Three quarks of masses 3/2, 3/2 and 2 with linear forces alone

In the 3D continuum (ħ = 1), with no exchange symmetry imposed, H = p₁²/3 + p₂²/3 + p₃²/4 + Σ rᵢⱼ. Bound the lowest energy E at zero total momentum.

Final and intermediate bounds are rounded outwards (lower ones down, upper ones up), with their coefficients rounded in the safe direction. Gaps come from the printed numbers.

1. Sharing the kinetic energy. Each of these momenta is conjugate to its pair's separation, and is squared using p₁ + p₂ + p₃ = 0:
k₁₂ = p₁/2 − p₂/2, k₁₂² = p₁²/2 + p₂²/2 − p₃²/4
k₁₃ = 0.54p₁ − 0.46p₃, k₁₃² = 0.54p₁² − 0.2484p₂² + 0.46p₃²
k₂₃ = 0.54p₂ − 0.46p₃, k₂₃² = −0.2484p₁² + 0.54p₂² + 0.46p₃²
The kinetic energy is at least 0.439k₁₂² + 0.39k₁₃² + 0.39k₂₃², term by term:
p₁²: (1/2)·0.439 + 0.54·0.39 − 0.2484·0.39 ≤ 1/3
p₂²: (1/2)·0.439 − 0.2484·0.39 + 0.54·0.39 ≤ 1/3
p₃²: −(1/4)·0.439 + 0.46·0.39 + 0.46·0.39 ≤ 1/4

2. The pairs. H is at least the sum of three pair Hamiltonians, each its ak² plus its potential. If φu > 0 and Q = r(h − ε)(φu)/φ ≥ 0, then h ≥ ε, by Barta's inequality. The polynomial u is the series solution of Q = 0, cut off and rounded down.
As 0.439 ≥ 1/2.28, pair 12 is at least h/2.28, with h = −∇² + 2.28r.
ε = 3.94, φ = exp(−2.5r): Q = −ru″ − (2 − 5r)u′ + (5 − 10.19r + 2.28r²)u.
Then u = 1 + 2.5r + 2.468r² + 1.152r³ gives Q ≥ 0.002r + 0.001r² + 3.5910r³ − 6.1119r⁴ + 2.6265r⁵ ≥ 0, as 6.1119² ≤ 4·3.5910·2.6265.
As 0.39 ≥ 1/2.57, pairs 13 and 23 are each at least h/2.57, with h = −∇² + 2.57r.
ε = 4.26, φ = exp(−2.6r): Q = −ru″ − (2 − 5.2r)u′ + (5.2 − 11.02r + 2.57r²)u.
Then u = 1 + 2.6r + 2.67r² + 1.29r³ gives Q ≥ 0.09r² + 4.090r³ − 7.354r⁴ + 3.315r⁵ ≥ 0, as 7.354² ≤ 4·4.090·3.315.
So E ≥ 3.94/2.28 + 4.26/2.57 + 4.26/2.57 ≥ 5.043.

3. A Gaussian. Take ψ = exp(−(3r₁₂² + 4r₁₃² + 4r₂₃²)/2), and read its coefficients as conductances, with Laplacian
L = [7, −3, −4; −3, 7, −4; −4, −4, 8].
With node 3 grounded, its inverse is [7, 3; 3, 7]/40.
The resistances Rᵢⱼ are 8 (12), 7 (13) and 7 (23), over 40. Each component of rᵢⱼ has the variance Rᵢⱼ/2, so ⟨r⟩ = 2√(R/π) and ⟨1/r⟩ = 2/√(πR), while ⟨pᵢ²⟩ = 3Lᵢᵢ/2. The kinetic energy is (3/4)(7/(3/2) + 7/(3/2) + 8/2) = 10, and Σ⟨r⟩ = 2(√8 + √7 + √7)/√(40π) ≤ 1.4487.

4. The upper bound. Stretching that state by t gives ⟨H⟩ ≤ 10/t² + 1.4487t. At t = 2.4, E ≤ 5.213.

Result: 5.043 ≤ E ≤ 5.213. The gap is 9.8% of the trial state's kinetic energy, 10/2.4² ≈ 1.74. Exact pair levels, which guided each ε, would give 5.190, and a basis of Gaussians gives 5.200 (both uncertified).

Second case. With no exchange symmetry imposed, H = p₁²/3 + p₂²/3 + p₃²/4 + Σ (rᵢⱼ − 1/(10rᵢⱼ)).

1. Sharing the kinetic energy. As in the last case.

2. The pairs.
As 0.439 ≥ 1/2.28, pair 12 is at least h/2.28, with h = −∇² − 0.228/r + 2.28r.
ε = 3.68, φ = exp(−2.6r): Q = −ru″ − (2 − 5.2r)u′ + (4.972 − 10.44r + 2.28r²)u.
Then u = 1 + 2.48r + 2.46r² + 1.18r³ gives Q ≥ 0.012 + 0.02656r + 0.04392r² + 4.246r³ − 6.711r⁴ + 2.690r⁵ ≥ 0, as 6.711² ≤ 4·4.246·2.690.
As 0.39 ≥ 1/2.57, pairs 13 and 23 are each at least h/2.57, with h = −∇² − 0.257/r + 2.57r.
ε = 3.96, φ = exp(−2.7r): Q = −ru″ − (2 − 5.4r)u′ + (5.143 − 11.25r + 2.57r²)u.
Then u = 1 + 2.57r + 2.64r² + 1.31r³ gives Q ≥ 0.003 + 0.00551r + 0.02702r² + 4.864r³ − 7.953r⁴ + 3.366r⁵ ≥ 0, as 7.953² ≤ 4·4.864·3.366.
So E ≥ 3.68/2.28 + 3.96/2.57 + 3.96/2.57 ≥ 4.695.

3. A Gaussian. Take ψ = exp(−(3r₁₂² + 4r₁₃² + 4r₂₃²)/2), and read its coefficients as conductances, with Laplacian
L = [7, −3, −4; −3, 7, −4; −4, −4, 8].
With node 3 grounded, its inverse is [7, 3; 3, 7]/40.
The resistances Rᵢⱼ are 8 (12), 7 (13) and 7 (23), over 40. The kinetic energy is (3/4)(7/(3/2) + 7/(3/2) + 8/2) = 10, Σ⟨1/r⟩ = 2√(40/π)·(1/√8 + 1/√7 + 1/√7) ≥ 7.9178, and Σ⟨r⟩ = 2(√8 + √7 + √7)/√(40π) ≤ 1.4487.

4. The upper bound. Stretching that state by t gives ⟨H⟩ ≤ 10/t² + 1.4487t − 0.79178/t. At t = 2.3, E ≤ 4.879.

Result: 4.695 ≤ E ≤ 4.879. The gap is 9.7% of the trial state's kinetic energy, 10/2.3² ≈ 1.89. Exact pair levels would give 4.845, and a basis of Gaussians gives 4.857 (both uncertified).